Enclosing the natural occupation numbers of cyanogen chloride

Cyanogen chloride, ClCN, is linear, in the order Cl–C–N along z. It has Cl–C = 1.64 Å and C–N = 1.16 Å. Ĥ is the Coulomb Hamiltonian of 16 electrons (14 more are frozen) in 11 orbitals: 6σ² 7σ² 8σ² 2π⁴ 9σ² 3π⁴ of Hartree–Fock (RHF) in cc-pVDZ, and the lowest 3 of the 4 virtual combinations closest to the STO-3G space. Its rounded integrals define a finite-basis problem, not the continuum one. Energies are in mEh, with totals counted from E(RHF) = −551.789 Eh. The Fock levels are 6σ −1273 (37% on N), 7σ −1196 (51% on Cl), 8σ −752 (64% on Cl), 2π −596 (61% on Cl), 9σ −585 (88% on N), 3π −465 (42% on N), 10σ 271 (49% on C) and 4π 288 (51% on C). Percentages are uncertified weights of orbitals on atoms and, below, of vectors in excitations i → a of the RHF determinant (only the largest are listed).

ψ is the lowest of 2377 ¹A₁ states (in C₂v), and n₁ ≥ … ≥ n₁₁ are the eigenvalues of its spin-summed one-electron density matrix. Given sharp floors L under its energy and β under the next level, bound them from the energies E and occupations of trial states φ: the normalized Møller–Plesset wavefunctions through a given order. Bounds are rounded outwards. Widths are taken from the printed bounds; other table entries, intermediate steps and diagnostics use unrounded values.

As an exception, sums of occupations come from their rounded bounds. The margin (±) from Weyl's inequality is rounded up.

The second ¹A₁ level (88% 3π → 4π), rounded down, is β = 271. A verified Cholesky factorization of Ĥ − β plus a rank-one term proves that only ψ lies below it (this step needs the whole matrix, and is not timed below). A converged Temple bound gives L ≈ −117.22649. By Eckart, the angle between φ and ψ has sin²θ ≤ (E − L)/(β − L). Half of any orbital's occupation is a probability, sin²α, and no measurement separates two states by more than their angle, so α moves by at most θ. By min–max this holds for each n_k.

Order 2 lies 2.5930 above L, so θ ≤ arcsin √(2.5930/388.226) ≈ 0.08182. Its n₉ = 0.0592 has α = 0.1729, so ψ's lies between 2 sin²(0.1729 − θ) and 2 sin²(0.1729 + θ), in [0.016, 0.127]. Its n₈ = 1.9463 has α = 1.4061, so ψ's lies between 2 sin²(1.4061 − θ) and 2 sin²(1.4061 + θ), in [1.880, 1.987]. Weyl's inequality with the trace distance gives only n₉ = 0.0592 ± 0.164, which does not even prove it positive. The last column divides by the uncertified true n₉ = 0.0694.
φ | dimension | ms to find φ | E − L | θ ≤ | true θ (uncertified) | n₈ of φ | of ψ | n₉ of φ | of ψ | width/n₉
RHF | 1 | <0.1 | 117 | 0.582 | 0.29 | 2 | [1.396, 2] | 0 | [0, 0.604] | 8.7
order 1 | 97 | 4 | 12.7 | 0.182 | 0.10 | 1.9577 | [1.793, 2] | 0.0463 | [0, 0.216] | 3.1
order 2 | 1281 | 7 | 2.59 | 0.0819 | 0.049 | 1.9463 | [1.880, 1.987] | 0.0592 | [0.016, 0.127] | 1.6
order 3 | 2377 | 9 | 0.642 | 0.0407 | 0.026 | 1.9422 | [1.911, 1.967] | 0.0642 | [0.038, 0.096] | 0.84
order 4 | 2377 | 12 | 0.199 | 0.0227 | 0.013 | 1.9402 | [1.923, 1.955] | 0.0664 | [0.051, 0.084] | 0.48
order 6 | 2377 | 16 | 0.0346 | 0.00944 | 0.0041 | 1.9381 | [1.931, 1.945] | 0.0687 | [0.061, 0.076] | 0.22
order 8 | 2377 | 20 | 0.0132 | 0.00583 | 0.0017 | 1.9375 | [1.9334, 1.9416] | 0.0693 | [0.0650, 0.0736] | 0.12

With order 8's θ ≤ 0.00583:
occupation | φ's natural orbital | in φ | α | in ψ
n₁ | 55% 7σ | 1.9992 | 1.5511 | [1.99869, 1.99962]
n₂ | 55% 6σ | 1.9969 | 1.5316 | [1.9959, 1.9978]
n₃, n₄ | 72% 2π | 1.9965 | 1.5291 | [1.9954, 1.9975]
n₅ | 97% 9σ | 1.9886 | 1.4952 | [1.9867, 1.9903]
n₆ | 84% 8σ | 1.9769 | 1.4631 | [1.9743, 1.9794]
n₇, n₈ | 72% 3π | 1.9375 | 1.3931 | [1.9334, 1.9416]
n₉, n₁₀ | 100% 4π | 0.0693 | 0.1872 | [0.0650, 0.0736]
n₁₁ | 100% 10σ | 0.0317 | 0.1263 | [0.0288, 0.0348]

The weak occupations, from n₉ on, add up to [0.158, 0.182], while 16 less the others gives [0.154, 0.187]. Between 0.02 and 1.98, a common rule for choosing active orbitals, lie n₆ to n₁₁, and provably no others. Lowering L by 0.1 would widen n₉ to [0.057, 0.083], by 1 to [0.036, 0.112] and by 10 to [0.001, 0.231].

Varying C–N, with new orbitals, order 8 gives:
C–N | E − L | β − L | θ ≤ | n₈ of φ | of ψ | n₉ of φ | of ψ
1.00 Å | 0.00137 | 464 | 0.00172 | 1.9592 (2π) | [1.9581, 1.9602] | 0.0464 (4π) | [0.0453, 0.0474]
1.16 Å | 0.0132 | 388 | 0.00583 | 1.9375 (3π) | [1.9334, 1.9416] | 0.0693 (4π) | [0.0650, 0.0736]
1.40 Å | 0.413 | 265 | 0.0395 | 1.8928 (3π) | [1.854, 1.926] | 0.1158 (4π) | [0.081, 0.156]
1.60 Å | 16.6 | 193 | 0.298 | 1.8518 (3π) | [1.412, 2] | 0.1582 (4π) | [0, 0.605]
1.90 Å | – | – | no bound | – | – | – | –

So n₉ rises at each step up to 1.40 Å.